Relaxation rate of a facilitated spin chain with a softened constraint

In equilibrium the sites of an infinite chain independently hold 0 or 1, with probabilities 1/3 and 2/3. Site i is redrawn at rate 1 if at least one of the sets {i − 1, i + 1}, {i + 1, i + 2}, {i + 1, i + 3} and {i + 2, i + 3} holds only 1's, and at rate 1/20 otherwise. Bound the generator's gap Δ.

All bounds are rounded outwards (lower ones down, upper ones up). The percentage width comes from the printed bounds, as does the percentage after “at least”, which is rounded down.

Minus the generator is H = Σhᵢ, where hᵢ = g(1 − average over site i), and the rate g depends on the context, which is written with a dot for that site. Comparison with independent sites gives Δ ≥ 1/20.

On 2 free sites (in parentheses) between fixed ones, the nonzero blocks of H are
0(00,01,10,11)000 (and 1 more with this spectrum): [[4,−2,−2,0], [−1,3,0,−2], [−1,0,3,−2], [0,−1,−1,2]]/60, eigenvalues 0, 1/20 (×2), 1/10
0(00,01,10,11)010 (and 3 more with this spectrum): [[4,−2,−2,0], [−1,41,0,−40], [−1,0,3,−2], [0,−20,−1,21]]/60, characteristic polynomial x(20x − 1)(1200x² − 1320x + 101), eigenvalues 0, 1/20, (33 − √786)/60, (33 + √786)/60
0(00,01,10,11)011 (and 3 more with this spectrum): [[42,−40,−2,0], [−20,60,0,−40], [−1,0,41,−40], [0,−20,−20,40]]/60, characteristic polynomial x(x − 1)(60x² − 123x + 44), eigenvalues 0, 0.462, 1, 1.59
0(00,01,10,11)100 (and 1 more with this spectrum): [[4,−2,−2,0], [−1,41,0,−40], [−1,0,41,−40], [0,−20,−20,40]]/60, characteristic polynomial x(60x − 41)(60x² − 85x + 6), eigenvalues 0, 0.0745, 41/60, 1.34
0(00,01,10,11)110 (and 3 more with this spectrum): [[4,−2,−2,0], [−1,3,0,−2], [−1,0,3,−2], [0,−1,−1,2]]/3, eigenvalues 0, 1 (×2), 2

On 3 free sites, the slowest blocks of H are
0(000,001,010,011,100,101,110,111)000 (and 1 more with this spectrum): [[6,−2,−2,0,−2,0,0,0], [−1,5,0,−2,0,−2,0,0], [−1,0,5,−2,0,0,−2,0], [0,−1,−1,42,0,0,0,−40], [−1,0,0,0,5,−2,−2,0], [0,−1,0,0,−1,42,0,−40], [0,0,−1,0,−1,0,4,−2], [0,0,0,−20,0,−20,−1,41]]/60, characteristic polynomial x(20x − 1)(10x − 1)(900x² − 705x + 52)(18000x³ − 28200x² + 5245x − 232), eigenvalues 0, 1/20, 0.0680, (47 − 9√17)/120, 1/10, …
0(000,001,010,011,100,101,110,111)010: [[6,−2,−2,0,−2,0,0,0], [−1,43,0,−40,0,−2,0,0], [−1,0,5,−2,0,0,−2,0], [0,−20,−1,61,0,0,0,−40], [−1,0,0,0,5,−2,−2,0], [0,−1,0,0,−1,42,0,−40], [0,0,−1,0,−1,0,4,−2], [0,0,0,−20,0,−20,−1,41]]/60, eigenvalues 0, 1/20, 0.0821, (33 − √786)/60, 0.133, …

Upper bounds. A test function Σₓe^(ikx)uₓ gives Δ ≤ f/S, its Dirichlet form over its variance, per site. Below, [w] is 1 where the string w occurs and 0 elsewhere. For u = [0000] at k = 0, f sums probability × rate × |change|² over one direction of each move that contributes: 000(1→0)000 2/2187 × 1/60 × 16; 000(1→0)001 4/2187 × 1/60 × 9; 000(1→0)010 4/2187 × 1/60 × 4; 000(1→0)011 8/2187 × 1/3 × 4; 000(1→0)100 4/2187 × 1/60 × 1; 000(1→0)101 8/2187 × 1/3 × 1; 000(1→0)11 8/729 × 1/3 × 1; 100(1→0)000 4/2187 × 1/60 × 9; 100(1→0)001 8/2187 × 1/60 × 4; 100(1→0)010 8/2187 × 1/60 × 1; 100(1→0)011 16/2187 × 1/3 × 1; 10(1→0)000 4/729 × 1/60 × 4; 10(1→0)001 8/729 × 1/60 × 1; 1(1→0)000 4/243 × 1/60 × 1. S is the Fourier sum of the covariances at all distances, and both come from unrounded values. The best few distinct bounds from each length of string, with k the best multiple of π/2 or π/3 for each u:
u | mean | covariance at distance 0, 1, … | k | S | f | Δ ≤
[0] | 1/3 | 2/9 | 0 | 2/9 | 1297/7290 | 0.801
[00] | 1/9 | 8/81, 2/81 | 0 | 4/27 | 416/3645 | 104/135
[10] | 2/9 | 14/81, −4/81 | π | 22/81 | 11/54 | 3/4
[000] | 1/27 | 26/729, 8/729, 2/729 | 0 | 46/729 | 883/21870 | 0.640
[100] | 2/27 | 50/729, −4/729, −4/729 | π/2 | 58/729 | 1363/21870 | 47/60
[0000] | 1/81 | 80/6561, 26/6561, 8/6561, 2/6561 | 0 | 152/6561 | 52/3645 | 117/190
[00000] | 1/243 | 242/59049, 80/59049, 26/59049, 8/59049, … | 0 | 158/19683 | 0.00503 | 0.627
[000000] | 1/729 | 0.00137, 0.000455, 80/531441, 26/531441, … | 0 | 0.00272 | 0.00177 | 0.651
Optimizing u on 2, 3, 7, 9 sites (2, 4, 64, 256 parameters, 0.9 s) gives Δ ≤ 0.708, 0.583, 0.400, 0.380 at k = 0.

Lower bounds. Let εₘ be the least nonzero level of m consecutive terms with the worst fixed boundary. Terms more than 3 apart commute, so their products are ≥ 0, and ‖h‖ ≤ 1. Squaring the block and adding its translates, as Knabe did, then gives Δ ≥ (mεₘ − 3²)/(m − 3), which no length below makes positive. More flexibly, a semidefinite program makes Σᵢⱼhᵢhⱼ/(m − |i − j|) − γΣhᵢ/m + Y⊗1 − 1⊗Y ≥ 0 on the block, where Y acts on the excited states of m − 1 terms, within each class of strings that they connect. Over all translates Y cancels and only distant products are missing, so H² ≥ γH and Δ ≥ γ.
m | largest matrix | εₘ ≥ | that boundary | unknowns in Y | γ | seconds
4 | 16 | 1/20 | 0…000 | 448 | 0.131 | 0.2
5 | 32 | 1/20 | 0…000 | 1920 | 0.173 | 3
6 | 64 | 1/20 | 0…000 | 7936 | 0.206 | 90
7 | 128 | 0.049999 | 0…000 | – | not run | 0.2
8 | 256 | 0.049999 | 0…000 | – | not run | 0.8

What mattered at m = 5. Each version of that inequality is limited by a worst block state (uncertified), whose products at distance 0, 1, … add up to about the best γ, in units of its energy. With Y = 0 it has <1, 37, 23, 13, 27% of its energy on successive terms, whereas Y forces equal shares.
version | % of its energy in the leading contexts | products by distance | γ
Y = 0 | 1·011: 39, 0·110: 15, 0·101: 13, 0·011: 11, the rest: 22 | 0.843, 0.140, −0.543, −0.536, 0.002 | none
no products beyond distance 3 | 0·000: 24, 0·100: 22, 0·010: 19, 1·000: 13, the rest: 22 | 0.100, 0.015, 0.010, 0.008 | 0.133
full | 0·000: 26, 0·100: 24, 0·010: 15, 1·000: 14, the rest: 21 | 0.097, 0.011, 0.015, 0.018, 0.033 | 0.173

So 0.206 ≤ Δ ≤ 0.380, a width of 46% of the upper bound. The level ε₈ ≤ 0.050001, with ≈0, ≈0, ≈0, ≈0, ≈0, ≈0, ≈0, 100% of its energy on successive terms (averaged over its degenerate states), lies at least 75% below Δ: the ends put it inside the bulk gap.